Random pinning in a harmonic hyperkagome lattice: the zero-point energy

Atoms of mass 1 on the infinite hyperkagome lattice (corner-sharing triangles in three dimensions) have one displacement x each. A site has 4 neighbours. A bond costs ½K(x_i − x_j)², with K = 1, and each site has a tether 2x². Independently, with probability 1/4, each tether is removed.
Bound the quantum ground-state energy per atom, e, with ħ = 1.

Bounds and ranges, including those in percent, are rounded outwards (lower ends down, upper ends up). Gaps and other percentages come from the printed bounds.

Let ξ = 1 or 0 be the factor on a tether's stiffness, so that ξ_k = ⟨ξᵏ⟩ = 3/4 for every k ≥ 1. With D the force-constant matrix in mass-weighted coordinates, e = ½ tr √D per atom. This is 1.401984 to 1.401985 if every ξ = 1, and 0.954310 to 0.954364 if every ξ = 0. It is jointly concave in the ξ's and, as a trace norm, jointly convex in their square roots. By Jensen's inequality, the uniform crystal with ξ = 3/4 gives e ≤ 1.3076, and that with ξ = 9/16 = ⟨√ξ⟩² gives e ≥ 1.2314. Raising one ξ lowers D^(−1/2), and with it the slope of e in any other, so e is also concave in the probability. Two pure domains thus give e ≥ 3/4 × 1.401984 + 1/4 × 0.954310 ≥ 1.2900.

At most μ₀ = 1 mode per atom can have ω > 0. The moments μ_k = tr Dᵏ per atom are sums over closed walks on the atoms. Staying has the weight (4 + 4ξ)/m, and stepping along a bond −K/m. Using one tether j times brings a factor ξ_j:
μ₁ = 4 + 4ξ₁ = 7
μ₂ = 20 + 32ξ₁ + 16ξ₂ = 56
μ₃ = 108 + 240ξ₁ + 192ξ₂ + 64ξ₃ = 480
μ₄ = 604 + 1728ξ₁ + 1792ξ₂ + 128ξ₁² + 1024ξ₃ + 256ξ₄ = 4276

Now 2e sums ω over the modes, and μ_k sums ω²ᵏ. By Hölder's inequality, e ≤ ½√(μ₀μ₁) ≤ 1.3229 and e ≥ ½√(μ₁³/μ₂) ≥ 1.2374. Polynomials that are nonnegative for ω ≥ 0 and have no odd power beyond ω, summed over the modes, do better:
(ω − 2)²(ω − 3)²(ω² + 10ω + 31) = ω⁶ − 32ω⁴ + 583ω² − 1500ω + 1116 ≥ 0, so 3000e ≤ 1116μ₀ + 583μ₁ − 32μ₂ + μ₃, or e ≤ 1.2950.
ω(ω − 2)²(ω − 3)²(31ω³ + 310ω² + 1111ω + 1500) = 31ω⁸ − 842ω⁶ + 8623ω⁴ − 50004ω² + 54000ω ≥ 0, so 108000e ≥ 50004μ₁ − 8623μ₂ + 842μ₃ − 31μ₄, or e ≥ 1.2846.

Such polynomials with n double roots need the moments up to μ_2n, and the best roots are Gauss nodes. The moments are exact, from an expansion in the fluctuations of ξ with the listed number of terms.
n | μ_2n/μ_(2n−1) | terms | e ≥ | e ≤ | gap/upper bound | seconds from n − 1 to n
2 | 8.91 | 22 | 1.2852 | 1.2949 | 0.75% | 0.003
3 | 9.27 | 74 | 1.29183 | 1.29334 | 0.12% | 0.004
4 | 9.46 | 238 | 1.292883 | 1.293181 | 0.023% | 0.003
5 | 9.58 | 738 | 1.293087 | 1.293156 | 0.0053% | 0.007
6 | 9.65 | 2242 | 1.293136 | 1.293152 | 0.0012% | 0.02
7 | 9.71 | 6758 | 1.293146 | 1.293151 | 0.00039% | 0.04
In all, 1.293146 ≤ e ≤ 1.293151.

The random mixture lies 0.237% to 0.240% above two pure domains. At other probabilities, with n = 11:
probability | μ₁ | μ₂ | e ≥ | e ≤ | excess over domains
0.1 | 7.6 | 63.2 | 1.358624 | 1.358625 | 0.103% to 0.104%
0.5 | 6 | 44 | 1.182682 | 1.182684 | 0.382% to 0.386%
0.75 | 5 | 32 | 1.070082 | 1.070090 | 0.357% to 0.363%
0.9 | 4.4 | 24.8 | 1.001113 | 1.001155 | 0.198% to 0.208%